Casimir bounds for Ni₁₂Cr₄ as a truncated tetrahedron with capped hexagons

Sites 1, 2, 3, 4, 6, 7, 8, 9, 11, 12, 14, 16 are Ni²⁺ (s = 1); sites 5, 10, 13, 15 are Cr³⁺ (s = 3/2). H = Σ J Sᵢ·Sⱼ over 42 bonds (model values, cm⁻¹):
J = 12 on the path 12–13–…–16, 1–5, 1–13, 2–10, 2–13, 3–5, 3–10, 4–5, 4–10, 5–6, 5–7, 5–8, 6–13, 7–15, 8–15, 9–10, 9–15, 10–11, 10–12, 11–15, 13–16
J = −8 on 1–2, 1–3, 1–6, 2–3, 2–12, 3–4, 4–8, 4–9, 6–7, 6–14, 7–8, 7–14, 8–9, 9–11, 11–12, 11–16, 12–16, 14–16
Bound E₀, the lowest of its 1.4×10⁸ energies, by splitting H into solvable pieces.

Bounds, including those in the coupled state's steps, are rounded outwards (lower ones down, upper ones up). Gaps, the slack and its shares come from the printed numbers.

If H is a sum of pieces, E₀ is at least the sum of their lowest eigenvalues. S(A) sums the spins on the sites A, so S(A)² = Σ s(s+1) + 2Σ Sᵢ·Sⱼ. Two such spins of sizes a and b, coupled to c (written a ⊗ b → c), have S(A)·S(B) = [c(c+1) − a(a+1) − b(b+1)]/2. Images are under the 24 symmetries generated by (2 3)(4 12)(5 13)(7 14)(8 16)(9 11), (1 2)(5 10)(6 12)(7 11)(8 9)(14 16) and (1 4 7)(2 9 14)(3 8 6)(10 15 13)(11 16 12).

Minimizing each bond, E₀ ≥ −18×8×1×1 − 24×12×1×(3/2 + 1) = −864. That would need S₅·S(1,3,4,6,7,8) = −6×2.5 = −15, below its minimum −10.5.

A star is a site with some of its neighbours. A linear program shares the couplings among stars:
  12 S₅·S(1,3,4,6,7,8) ≥ −12×(3/2)×(6 + 1) = −126 [4 images]
  −8 S₁·S₂ ≥ −8×1×1 = −8 [12 images]
  −8 S₁·S₆ ≥ −8×1×1 = −8; likewise S₂·S₁₂, S₃·S₄, S₇·S₈, S₉·S₁₁ and S₁₄·S₁₆
So E₀ ≥ −4×126 − 12×8 − 6×8 = −648. Triangles such as S(1,2,3)² gain nothing. Bicliques such as S(1,2)·S(3,13) gain nothing.

Any state's mean energy bounds E₀ from above. A collinear state with 5, 10, 13, 15 down satisfies every bond and gives −24×18 − 18×8 = −576. In a coupled state Sᵢ acts as gᵢS(A) (projection theorem), with g = 1 at first. Joining A to B adds the energy K times the product S(A)·S(B), where K = Σ J gᵢgⱼ over the bonds between them:
  Align S(1,3,4,6) to 4: g = 1/4, inner bonds −3×8×1 = −24.
  Align S(2,12) to 2: g = 1/2, inner bonds −8×1 = −8.
  Align S(7,8,9,11,14,16) to 6: g = 1/6, inner bonds −6×8×1 = −48.
  Align S(10,13) to 3: g = 1/2.
  S(7,8,9,11,14,16) with S₁₅, 6 ⊗ 3/2 → 9/2: product (24.75 − 42 − 3.75)/2 = −10.5, K = 6×12×(1/6) = 12, energy −126; g scales by (42 − 10.5)/24.75 = 14/11 and −3/11.
  S(1,3,4,6) with S(7,8,9,11,14,15,16), 4 ⊗ 9/2 → 17/2: product (80.75 − 20 − 24.75)/2 = 18, K = −4×8×(7/33)×(1/4) = −56/33, energy −336/11; g scales by (20 + 18)/80.75 = 8/17 and 9/17.
  S(1,3,4,6,7,8,9,11,14,15,16) with S₅, 17/2 ⊗ 3/2 → 7: product (56 − 80.75 − 3.75)/2 = −14.25, K = 4×12×(2/17) + 2×12×(21/187) = 1560/187, energy < −118.877; g scales by (80.75 − 14.25)/56 = 19/16 and −3/16.
  S(1,3…9,11,14,15,16) with S(2,12), 7 ⊗ 2 → 9: product (90 − 56 − 6)/2 = 14, K = −2×8×(19/136)×(1/2) − 2×8×(399/2992)×(1/2) = −817/374, energy −5719/187; g scales by (56 + 14)/90 = 7/9 and 2/9.
  S(1…9,11,12,14,15,16) with S(10,13), 9 ⊗ 3 → 6: product (42 − 90 − 12)/2 = −30, K = 4×12×(133/1224)×(1/2) + 4×12×(1/9)×(1/2) + 4×12×(931/8976)×(1/2) = 8711/1122, energy < −232.914.
So E₀ ≤ −24 − 8 − 48 − 126 − 336/11 − 118.877 − 5719/187 − 232.914 < −618.91, with S = 6.

method | certified E₀ | relative gap to −635.49
42 bonds | ≥ −864.00 | 36%
+ 540 stars | ≥ −648.00 | 2.0%
+ 28 triangles | ≥ −648.00 | 2.0%
+ 42 bicliques | ≥ −648.00 | 2.0%
+ mixtures of S(A)², S(B)², S(A)·S(B) on pairs, ≤ 6 connected sites, stars or bicliques (0.1 s) | ≥ −648.00 | 2.0%
SDP, ⟨O†O⟩ ≥ 0 for O linear in the spins (9 moments, <0.1 s) | ≥ −1076.73 | 69%
SDP, O quadratic (357 moments, 0.6 s) | ≥ −636.38 | 0.14%
collinear | ≤ −576.00 | 9.4%
coupled | ≤ −618.91 | 2.6%
matrix-product state (80 multiplets kept, S = 6, 5 s) | ≤ −635.49 | 0

Uncertified ⟨Sᵢ·Sⱼ⟩, averaged over images, in the matrix-product state (coupled state in brackets): 0.97 (0.97) on 1–2, −1.72 (−1.66) on 1–5, 1.00 (1.00) on 1–6. The last split's slack, −635.49 + 648 = 12.51, divides among its pieces by how far their means in that state (from unrounded correlations) exceed their minima:
piece | mean | minimum | share with images
12 S₅·S(1,3,4,6,7,8) | −123.59 | −126 | 77%
−8 S₁·S₂ | −7.76 | −8 | 23%
−8 S₁·S₆ | −7.996 | −8 | <0.5%